Bounds from concavity in the Hubbard model on a chain with four-rings and four sites per cell at n = 1

Spin-½ electrons move on an infinite one-dimensional lattice with sites A, B, C and D in each cell. Each cell's bonds, with the far end's cell offset in brackets, are of two types:
  α: A–C, B–C, A–C(1), B–C(1)
  β: A–D, B–D
Coordination numbers are 3 for A and B, 4 for C, and 2 for D.

  H = −Σ_bonds t T_ij + Σ_sites (U/2) q_i²,

with T_ij = Σ_σ (c†_iσ c_jσ + h.c.) and q_i = n_i − 1. Here t = 1 and U = 6. There is n = 1 electron per site, and e is the ground-state energy per site. What do energy bounds at other values of U prove about w = ⟨∂H/∂U⟩ per site, in any ground state at U = 6?

Bounds on e and w are rounded outwards (lower ones down, upper ones up). Gaps come from the printed numbers.

Here w = 0.25⟨q_i² on A and B⟩ + 0.125⟨q_i² on C⟩ + 0.125⟨q_i² on D⟩, averaged over equivalent terms. The ground state at U = 6 is a trial state at any other U, so e(U) ≤ e(6) + (U − 6)w. A lower bound at a larger U therefore limits w from below, and one at a smaller U from above.

Lower bounds come from Anderson's argument. In a symmetry-averaged state equivalent terms have equal means, so one cell of H has the same mean as any cluster operator h with the same total coefficient for each type of term. That mean is at least the lowest level of h over all particle numbers. The equivalent sites are A ~ B. The coefficients are optimized on the sites A0 B0 C0 D0, and then on A0 B0 C0 D0 A1 B1 C1 D1, there with T_ij and S_i·S_j allowed on further pairs (S_i the spin at i), in 9 s a point. Sites are named by position, so B1 is site B of cell 1. Upper bounds are from matrix-product states of bond dimension up to 56. The gap between the two is given relative to the energy that the upper bound gains over uncorrelated sites, filled at random so as to minimize just the on-site terms. These have energy 0.

At U = 6, with sites numbered from 1 as listed, the coefficients on four sites round to
  h = −4(T_13 + T_23)/2 − 2(T_14 + T_24)/2 + 6(q_1² + q_2²)/2 + 3 q_3² + 3 q_4².
With 0, 1, 2, … electrons the lowest levels are about 12.00, 5.84, 0.73, −1.59, −3.463, −1.59, 0.73, 5.84, 12.00. The proved minimum gives e ≥ −3.4627/4 ≥ −0.866.

At U = 12, the coefficients on four sites round to
  h = −4(T_13 + T_23)/2 − 2(T_14 + T_24)/2 + 12(q_1² + q_2²)/2 + 6 q_3² + 6 q_4².
The levels are about 24.00, 14.84, 7.12, 2.06, −2.191, 2.06, 7.12, 14.84, 24.00. The proved minimum gives e ≥ −2.1912/4 ≥ −0.548.

The table's other lower bounds, including all those on 8 sites, come from separate certificates that are not shown. Unless stated otherwise, what follows uses the better lower bound in each row.
U | lower bound, 4 sites | lower bound, 8 sites | upper bound | gap
0 | −1.582 | −1.225 | – | –
1.5 | −1.344 | −0.986 | – | –
3 | −1.151 | −0.801 | −0.752 | 6.5%
4.5 | −0.994 | −0.659 | – | –
6 | −0.866 | −0.550 | −0.512 | 7.4%
9 | −0.677 | −0.404 | – | –
12 | −0.548 | −0.314 | −0.295 | 6.4%
18 | −0.391 | −0.215 | – | –
24 | −0.301 | −0.162 | – | –

The chords from U = 6 are:
  to 0: w ≤ (−0.512 + 1.225)/6 ≤ 0.119
  to 1.5: w ≤ (−0.512 + 0.986)/4.5 ≤ 0.106
  to 3: w ≤ (−0.512 + 0.801)/3 ≤ 0.097
  to 4.5: w ≤ (−0.512 + 0.659)/1.5 ≤ 0.098
  to 9: w ≥ (−0.404 + 0.512)/3 ≥ 0.036
  to 12: w ≥ (−0.314 + 0.512)/6 ≥ 0.033
  to 18: w ≥ (−0.215 + 0.512)/12 ≥ 0.024
  to 24: w ≥ (−0.162 + 0.512)/18 ≥ 0.019
So 0.036 ≤ w ≤ 0.097, from U = 9 and 3. The trial state has 0.059 (uncertified). With four sites the range is 0.011 to 0.179. The short chord to 4.5 is not the best, and over so small a step the gap 0.038 amounts to 0.025 in w.

At U = 3 the best chords go to 6 and 1.5: w ≥ (−0.550 + 0.752)/3 ≥ 0.067 and w ≤ (−0.752 + 0.986)/1.5 ≤ 0.156, against 0.107 in the trial state.
At U = 12 the best chords go to 18 and 9: w ≥ (−0.215 + 0.295)/6 ≥ 0.013 and w ≤ (−0.295 + 0.404)/3 ≤ 0.037, against 0.022 in the trial state.
Thus w falls by at least 0.03 from U = 3 to 12. Concavity also fills in the table: e(7.5) is at least the average of −0.550 and −0.404, so at least −0.477, and at most −0.512 + 1.5 × (0.097) ≤ −0.366.